N–H stretches of chloroamine with 4 quanta

In chloroamine (SMILES NCl), take 2 N–H bonds that share their N atom, and no other motion. With Δrᵢ a bond's extension and Morse parameters a = 2.15 Å⁻¹, let xᵢ = aᵢΔrᵢ ∈ ℝ, pᵢ = −i∂/∂xᵢ and yᵢ = 1 − exp(−xᵢ). Masses, angles and B3LYP/def2-TZVPP force constants, rounded, give in cm⁻¹

H = 82.9(p₁² + p₂²) − 3.09p₁p₂ + 37200(y₁² + y₂²) − 390y₁y₂.

With eigenvalues E₀ ≤ E₁ ≤ … counted by multiplicity, enclose the cluster E₁₀ to E₁₄, in which the bonds share 4 quanta. All claims are about this model, not about experiment.

Bounds, including derived ones and the highest Ritz value, are rounded outwards (lower ones down, upper ones up), and the fraction paid for each cross term is rounded up. Percentages come from the printed numbers.

Uncoupled, the Morse levels are 3512.196(v + ½) − 82.9(v + ½)². In products of those states the cluster's diagonal energies are 15859.6 for |40⟩, |04⟩; 16354.4 for |31⟩, |13⟩; 16519.3 for |22⟩. Moving one quantum gives elements such as ⟨40|H|31⟩ = −68.9 and ⟨31|H|22⟩ = −84.8; for harmonic bonds 1 and 2 with a single quantum it would be −1.545·21.18 − 195/21.18 = −41.9, where 21.18 is √(37200/82.9). The eigenvalues of this block are the usual local-mode estimate, and are not bounds.

To count levels, pay for each cross term out of its two squares (2|ab| ≤ a² + b²). That leaves 0.981 of the pᵢ² terms and 0.994 of the yᵢ² terms, so H is at least a sum of Morse oscillators with levels 3468.218(v + ½) − 81.3249(v + ½)². It gives E₁₀ ≥ 15673.9, which is 175 too low. But it has just 15 states with at most 4 quanta, and the lowest of the others, |05⟩, proves E₁₅ ≥ 18328.9.

That is 1746 above the highest Ritz value in those 15 products, 16582.68, so Temple's inequality, with that Ritz vector's variance, gives E₁₄ ≥ 16580.01. For the other levels it would divide by spacings inside the cluster. Lehmann's method needs only the outer gap: if (H − λ)(H − 18328.9) is negative on a j-dimensional space, then E_(15−j) > λ. The table gives the distance between Lehmann's and Ritz's bounds before rounding (but with their floating-point margins), for three levels and for the widest in the cluster, which is also given relative to the cluster's spread of 733.

quanta in the basis | functions | E₀ | E₁₀ | E₁₄ | widest | widest/spread | time
≤ 4 | 15 | 3.2×10⁻⁵ | 1.1 | 2.7 | 3.2 | 0.44% | 20 ms
≤ 6 | 28 | 8.6×10⁻⁷ | 0.19 | 0.16 | 0.51 | 0.070% | 30 ms
≤ 8 | 45 | 3.7×10⁻⁷ | 0.0083 | 0.0048 | 0.018 | 0.0025% | 30 ms
≤ 10 | 66 | 4.5×10⁻⁷ | 0.00056 | 0.00025 | 0.00085 | 0.00012% | 40 ms

The best enclosures are 3470.45117 ≤ E₀ ≤ 3470.45118 and the following. The last column is the Ritz state's weight on products with all quanta in one bond, uncertified.

level | enclosure | block's eigenvalue | which is | weight
E₁₀ | [15848.9418, 15848.9424] | 15849.204 | too high | 0.98
E₁₁ | [15850.0110, 15850.0117] | 15850.340 | too high | 0.98
E₁₂ | [16295.8901, 16295.8911] | 16296.574 | too high | 0.02
E₁₃ | [16367.9591, 16367.9597] | 16368.817 | too high | 0.02
E₁₄ | [16581.5932, 16581.5935] | 16582.244 | too high | 0.001

The same calculation encloses the lower clusters. The lowest 2 levels of a cluster span [77.944, 77.945] with 1 quantum, [32.318, 32.319] with 2, [7.2316, 7.2319] with 3 and [1.0686, 1.0699] with 4. So for these N–H bonds the span provably shrinks from 1 to 4 quanta.

Gaps and ratios use the printed bounds unless stated. Intermediate decimals and uncertified values are each rounded from full precision.